Effective mass along ∇x from the ground state's density, in a body-centred tetragonal lattice with space group I4₁md

In the infinite continuum, H = −∇² + (∇²√ρ)/√ρ has ground state √ρ, where

ρ = 1 + 0.35 C₁ − 0.2 C₂
C₁ = cos x sin z + cos y cos z
C₂ = cos x cos y cos 2z

The coordinates are the phases of the reciprocal basis vectors, in which ∇² = ∂x² + ∂y² + 0.75∂z². For small k along ∇x the lowest band is φ|k|². Bound φ = m/m*, which is also a mean-field condensate's superfluid fraction at this density.

Bounds are rounded outwards (lower ones down, upper ones up). Percentages come from the printed numbers.

For periodic u, the state √ρ exp(iκ(x + u)) has energy κ²J, where J = ⟨ρ|∇(x + u)|²⟩ is a mean over the cell. The best u is exact to order κ², so φ = min J. Subdividing the cell proves 0.39 ≤ ρ ≤ 1.61, so φ ≥ 0.39. By Cauchy–Schwarz, any conserved current also gives a lower bound. A uniform one gives φ ≥ 1/⟨1/ρ⟩ ≥ 0.92, and straight streamlines (Leggett) the mean of each line's harmonic mean, φ ≥ 0.96. At fixed x, ρ averages to 1, so no u(x) improves on φ ≤ 1.

Any u has a residual r = ∇·ρ∇(x + u), and correcting it would lower J by exactly ⟨r (−∇·ρ∇)⁻¹ r⟩. Replacing ρ there by its extremes puts the minimum between J − R/0.39 and J − R/1.61, where R = ⟨r (−∇²)⁻¹ r⟩. These 14 waves are needed, with −∇²f = tf:

wave | t | mean square
f₁ = sin x sin z | 1.75 | 1/4
f₂ = sin x cos y cos 2z | 5 | 1/8
f₃ = sin x cos z | 1.75 | 1/4
f₄ = sin 2x | 4 | 1/2
f₅ = sin x cos y sin 2z | 5 | 1/8
f₆ = sin 2x cos y sin z | 5.75 | 1/8
f₇ = sin x cos 2y cos z | 5.75 | 1/8
f₈ = sin 2x cos 2z | 7 | 1/4
f₉ = sin x cos 3z | 7.75 | 1/4
f₁₀ = sin 2x cos 2y | 8 | 1/4
f₁₁ = sin 2x cos y sin 3z | 11.75 | 1/8
f₁₂ = sin x cos 2y cos 3z | 11.75 | 1/8
f₁₃ = sin 2x cos 4z | 16 | 1/4
f₁₄ = sin 2x cos 2y cos 4z | 20 | 1/8

∇x·∇C₁ = −f₁ and ∇x·∇C₂ = −f₂. So u = 0 has r = −0.35 f₁ + 0.2 f₂ and R = 0.35²×(1/4)/1.75 + 0.2²×(1/8)/5 ≈ 0.01850, giving 0.952 ≤ φ ≤ 0.989, which gains nothing from below. Next vary u in f₁ and f₂.

−∇·(C₁∇f₁) = (1/2) f₄ + (5/4) f₅ − (7/8) f₈
−∇·(C₂∇f₁) = −(5/16) f₆ + (17/16) f₁₁
−∇·(C₁∇f₂) = (5/8) f₃ − (9/8) f₆ + (9/8) f₇ + (11/8) f₉ + (15/8) f₁₁ + (15/8) f₁₂
−∇·(C₂∇f₂) = (1/4) f₄ + (1/2) f₁₀ + f₁₃ + (5/4) f₁₄

With coefficients c₁ and c₂, J = 1 + 0.175 c₁ − 0.05 c₂ + 0.4375 c₁² + 0.625 c₂². Near its minimum, u = −0.2 f₁ + 0.04 f₂ has J ≈ 0.98150 and
r = −0.00875 f₃ + 0.037 f₄ + 0.0875 f₅ + 0.02825 f₆ − 0.01575 f₇ − 0.06125 f₈ − 0.01925 f₉ + 0.004 f₁₀ − 0.06875 f₁₁ − 0.02625 f₁₂ + 0.008 f₁₃ + 0.01 f₁₄.
Then R ≈ 0.000602 (its largest parts being 32% from f₅, 28% from f₄ and 22% from f₈), so 0.9799 ≤ φ ≤ 0.9812. The best u has the symmetry of ∇x·∇ρ, and all such waves up to a cutoff give:

symmetrized waves in u | J ≤ | φ ≥ | φ ≤ | width/(1 − φ) | time
6 with t ≤ 5 | 0.98112 | 0.98046 | 0.98096 | 2.6% | 5 ms
14 with t ≤ 7.75 | 0.98094 | 0.98072 | 0.98089 | 0.89% | 0.9 ms
33 with t ≤ 13.75 | 0.980850 | 0.980825 | 0.980844 | 0.099% | 1 ms
75 with t ≤ 23.75 | 0.9808392 | 0.9808374 | 0.9808388 | 0.0073% | 6 ms
167 with t ≤ 43 | 0.98083835 | 0.98083827 | 0.98083834 | 0.00037% | 8 ms

So 1.01953600 ≤ m*/m ≤ 1.01953608. Second order in ρ − 1 gives 1 − 0.01850, which is provably too high, by about 3.5% of 1 − φ. Along ∇z, φ lies in [0.9693, 0.9694], so that direction is heavier.

Changing the modulation gives:

ρ | second order | certified φ
1 + 0.175 C₁ − 0.1 C₂ | 0.9954 | [0.9953, 0.9954]
1 − 0.2 C₂ | 0.9990 | [0.9989, 0.9990]
1 + 0.35 C₁ | 0.9825 | [0.9819, 0.9820]